Borromean windows of AAAAB and its parts, in Yukawa wells

Particles move in the three-dimensional continuum at zero total momentum, with H = Σkᵢpᵢ² + gΣxᵢⱼ v(rᵢⱼ), p = −i∇ and v(r) = −exp(−r)/r. Here k = ħ²/2m is 1/5 for A and 1 for B, and x is 0.27 for AA and 1 for AB. Like particles are bosons. For AAA, AAB, AAAA, AAAB and AAAAB, numbered as written, bound the critical g above which H has negative spectrum. Which can be bound while none of their parts is?

Bounds are rounded outwards (lower ones down, upper ones up), which can only narrow a proved window. The table's ratios come from the printed bounds, and are also rounded outwards.

Counting nodes at zero energy shows that p² + gv first binds at g₀ ∈ [1.6798, 1.6799]. So a pair binds at g₀(kᵢ + kⱼ)/x, which is in [2.488, 2.489] for AA and [2.015, 2.016] for AB.
If the kinetic energy T is at least Σaᵢⱼpᵢⱼ², with each pᵢⱼ conjugate to rᵢⱼ, then H ≥ 0 for g ≤ g₀ min(a/x). The naive shares (kᵢ + kⱼ)/(number of bodies − 1) drop each pair's overall motion, and Hall and Post's (kᵢ + kⱼ)(mᵢ + mⱼ)/Σm do not. Better still, take a simplex with squared edges Dᵢⱼ, put (Dⱼₗ − Dᵢₗ)/2Dᵢⱼ of each spectator's pₗ into pᵢⱼ, match T whenever pᵢ = −pⱼ and the rest vanish, and tune D until a is nearly proportional to x. Shares and their equations are exact rationals, used unrounded, and decimals of a/x are rounded down. In the other direction, a trial state has negative energy above g = ⟨T⟩/⟨−Σxv⟩.

AAA. For AA, the naive a/x = 20/27 gives 1.244, and Hall and Post's 0.9876 gives 1.658. A Gaussian with ⟨r²⟩ ≈ 4.05 has ⟨T⟩ ≤ 0.4448 and ⟨Σxv⟩ ≤ −0.1661, so its energy is negative from g = 2.678.

AAB. For AA and AB, the naive a/x = (20/27, 3/5) gives 1.007, and Hall and Post's (1.346, 0.6545) gives 1.099. Edges D₁₂ = 17 and D₁₃ = 25 give p₁₂ = (p₁ − p₂)/2 and p₁₃ = (p₁ − p₃)/2 + (4/25)p₂. Matching needs
a₁₂ + 0.2312 a₁₃ = 0.4
(1/4) a₁₂ + 1.4356 a₁₃ = 1.2
so T ≈ 0.2154 p₁₂² + 0.7984 (p₁₃² + p₂₃²). Now a/x ≥ (0.7978, 0.7983), and nothing binds up to 1.340. A Gaussian with ⟨r²⟩ ≈ (2.99, 4.29) has ⟨T⟩ ≤ 1.001 and ⟨Σxv⟩ ≤ −0.4617, so its energy is negative from g = 2.169.

AAAA. For AA, the naive a/x = 0.4938 gives 0.829, and Hall and Post's 20/27 gives 1.244. A Gaussian with ⟨r²⟩ ≈ 4.05 has ⟨T⟩ ≤ 0.6671 and ⟨Σxv⟩ ≤ −0.3322, so its energy is negative from g = 2.009.

AAAB. For AA and AB, the naive a/x = (0.4938, 2/5) gives 0.671, and Hall and Post's (25/27, 9/20) gives 0.755. Edges D₁₂ = 17 and D₁₄ = 24 give p₁₂ = (p₁ − p₂)/2 and p₁₄ = (p₁ − p₄)/2 + (7/48)(p₂ + p₃). Matching needs
(3/2) a₁₂ + 0.2509 a₁₄ ≈ 0.4
(1/2) a₁₂ + 1.8342 a₁₄ ≈ 1.2
so T ≈ 0.1648 (p₁₂² + p₁₃² + p₂₃²) + 0.6093 (p₁₄² + p₂₄² + p₃₄²). Now a/x ≥ (0.6102, 0.6093), and nothing binds up to 1.023. A Gaussian with ⟨r²⟩ ≈ (3.20, 4.41) has ⟨T⟩ ≤ 1.281 and ⟨Σxv⟩ ≤ −0.7737, so its energy is negative from g = 1.656.

AAAAB. For AA and AB, the naive a/x = (10/27, 3/10) gives 0.503, and Hall and Post's (0.7054, 12/35) gives 0.575. Edges D₁₂ = 8 and D₁₅ = 11 give p₁₂ = (p₁ − p₂)/2 and p₁₅ = (p₁ − p₅)/2 + (3/22)(p₂ + p₃ + p₄). Matching needs
2 a₁₂ + 0.2645 a₁₅ ≈ 0.4
(3/4) a₁₂ + 2.2149 a₁₅ ≈ 1.2
so T ≈ 0.1344 (p₁₂² + p₁₃² + p₁₄² + p₂₃² + p₂₄² + p₃₄²) + 0.4963 (p₁₅² + p₂₅² + p₃₅² + p₄₅²). Now a/x ≥ (0.4976, 0.4962), and nothing binds up to 0.833. A Gaussian with ⟨r²⟩ ≈ (3.34, 4.48) has ⟨T⟩ ≤ 1.540 and ⟨Σxv⟩ ≤ −1.141, so its energy is negative from g = 1.350.

Sums of correlated Gaussians (their number and time in brackets) give upper bounds. The last column is the critical g relative to the g at which one of the cluster's pairs first binds, so it is at most 1.
cluster | critical g ≥ | ≤, small basis | ≤, large basis | ratio
AAA | 1.658 | 2.024 (8, 0.3 s) | 2.015 (32, 4.4 s) | [0.666, 0.810]
AAB | 1.340 | 1.654 (8, 0.2 s) | 1.635 (32, 1.5 s) | [0.664, 0.812]
AAAA | 1.244 | 1.636 (6, 0.9 s) | 1.628 (28, 19 s) | [0.499, 0.655]
AAAB | 1.023 | 1.361 (6, 0.2 s) | 1.341 (28, 4.8 s) | [0.507, 0.666]
AAAAB | 0.833 | 1.147 (6, 1.1 s) | 1.135 (28, 39 s) | [0.413, 0.564]
AAA is bound with no bound part for 2.015 < g ≤ 2.488. AAB is bound with no bound part for 1.635 < g ≤ 2.015. AAAA is bound with no bound part for 1.628 < g ≤ 1.658. AAAB has negative spectrum before any pair does, but AAB is only excluded up to 1.340, so which of them binds first is undecided. AAAAB has negative spectrum before any pair does, but AAAB is only excluded up to 1.023, so which of them binds first is undecided.